Bounds on the charge gap of pteridine in the Pariser–Parr–Pople model

The molecule is C₆H₄N₄, with the SMILES c1cnc2ncncc2n1. Its 10 heavy atoms, numbered in that order, have one π orbital each, and the 11 bonds are 1–2–…–10, 1–10 and 4–9. The Hamiltonian is H = −t Σ hᵢⱼ + Σ εᵢnᵢ + U Σ nᵢ↑nᵢ↓ + Σ Vᵢⱼ(nᵢ − 1)(nⱼ − 1), where hᵢⱼ = Σσ (c†ᵢσ cⱼσ + h.c.) hops along a bond. Here t = 2.4 eV and U = 8 eV. The site energy εᵢ is −2 eV on nitrogens 3, 5, 7 and 10, and 0 elsewhere. The geometry is idealized as flat, with bonds of 1.4 Å and regular rings. The last sum has each pair of atoms once. At r Å apart, Vᵢⱼ is the screened form U/(2√(1 + 0.6117r²)) rounded to 0.01 eV, which at the shortest distances gives 2.70 eV at 1.40 Å, 1.87 eV at 2.42 Å and 1.66 eV at 2.80 Å.

E(N) is the lowest energy of this finite lattice model with N π electrons and any spin. We bound Δ = E(11) + E(9) − 2E(10), the model's ionization energy less its electron affinity.

Bounds are rounded outwards (lower ones down, upper ones up). Differences and percentages come from the printed numbers.

The Hückel levels are −6.3040, −4.8547, −4.3128, −3.0676, −2.4686, 0.4018, 2.0123, 2.2998, 3.3062 and 4.9876 eV, so 10 free electrons close a shell below a gap of 2.8704 eV. Atom by atom, the frontier orbitals are (0.47, 0.26, −0.20, −0.30, 0.31, 0.36, 0.06, −0.35, −0.43, 0.22) at −2.4686 eV and (0.32, 0.40, −0.39, −0.02, 0.25, −0.24, −0.21, 0.45, 0.14, −0.45) at 0.4018 eV. The interaction alone is least for occupations such as 1111111110, 1111111111 and 2111111111, with 9, 10 and 11 electrons.

energy | N = 9 | N = 10 | N = 11 | second difference
free electrons | −39.5468 | −42.0154 | −41.6136 | 2.8704
least interaction energy | 0 | 0 | 8 | 8
best determinant found (upper bounds) | −28.471 | −27.940 | −22.653 | 4.756
Lanczos vector (upper bounds) | −30.116 | −29.830 | −24.202 | 5.342

The Lanczos vectors have spins 1/2, 0 and 1/2. To prove Δ > 0, lower bounds on E(9) and E(11) must add up to more than 2×(−29.830) = −59.660 eV. For each N we minimize ⟨H⟩ over moments for which ⟨A†B⟩ is a positive semidefinite matrix and ⟨A†(Σnᵢ − N)⟩ = 0, and verify the dual solution in interval arithmetic. For N = 9 and 11 every multiplet has a member with total Sᶻ = ½, so that is fixed too. Rung 0 draws A and B from 1, cᵢσ, nᵢ, nᵢ↑nᵢ↓, cᵢ↑cᵢ↓ and the spins Sᵢ, and each later rung adds a family, all together with adjoints, spin-rotated images and i ↔ j.

rung | added | most moments | seconds | E(9) ≥ | E(10) ≥ | E(11) ≥ | Δ ≥ | Δ ≤
0 | – | 615 | 0.9 | −39.433 | −40.840 | −33.467 | −13.240 | 27.362
1 | nᵢ↓cᵢ↑ on the 10 atoms | 885 | 1.5 | −32.958 | −32.102 | −26.758 | −0.056 | 9.886
2 | c†ᵢσ cⱼσ′ and cᵢσ cⱼσ′ on the 11 bonds | 2615 | 26 | −31.884 | −31.166 | −25.664 | 2.112 | 8.014
3 | Sᶻᵢcⱼ↑ + S⁻ᵢcⱼ↓ on the 11 bonds | 3647 | 45 | −31.292 | −30.562 | −25.148 | 3.220 | 6.806

Rung 2 is the first to prove Δ > 0. By the last, 10 electrons are favoured over both 9 and 11 for every chemical potential between −29.830 + 31.292 = 1.462 and −25.148 + 29.830 = 4.682 eV. From rung 3 on, the interaction provably widens the free gap of 2.8704 eV. The last brackets on the three energies are 1.176, 0.732 and 0.946 eV wide, which makes that on Δ 3.586 eV wide, or 67% of the trial states' |Δ|.

Rung 2 gives these bounds when it is told less about the sector.

rung 2 with | E(9) ≥ | E(10) ≥ | E(11) ≥ | Δ ≥ | Δ ≤
no condition on Sᶻ | −32.222 | −31.166 | −26.006 | 1.432 | 8.014
only ⟨Σnᵢ⟩ = N | −32.222 | −31.166 | −26.007 | 1.431 | 8.014

These are some of the last rung's uncertified moments, with the trial states' in brackets.

moment | N = 9 | N = 10 | N = 11
⟨n₁⟩ | 0.805 (0.773) | 0.916 (0.913) | 1.020 (1.011)
⟨n₂⟩ | 0.811 (0.850) | 0.906 (0.903) | 1.021 (1.016)
⟨n₃⟩ | 1.030 (1.044) | 1.133 (1.134) | 1.269 (1.306)
⟨n₄⟩ | 0.834 (0.851) | 0.899 (0.899) | 0.937 (0.904)
⟨n₅⟩ | 1.028 (1.016) | 1.157 (1.164) | 1.273 (1.297)
⟨n₆⟩ | 0.761 (0.712) | 0.870 (0.863) | 0.958 (0.931)
⟨n₇⟩ | 1.050 (1.113) | 1.152 (1.157) | 1.253 (1.262)
Σ⟨nᵢ↑nᵢ↓⟩ | 1.211 (1.406) | 1.728 (1.830) | 2.289 (2.458)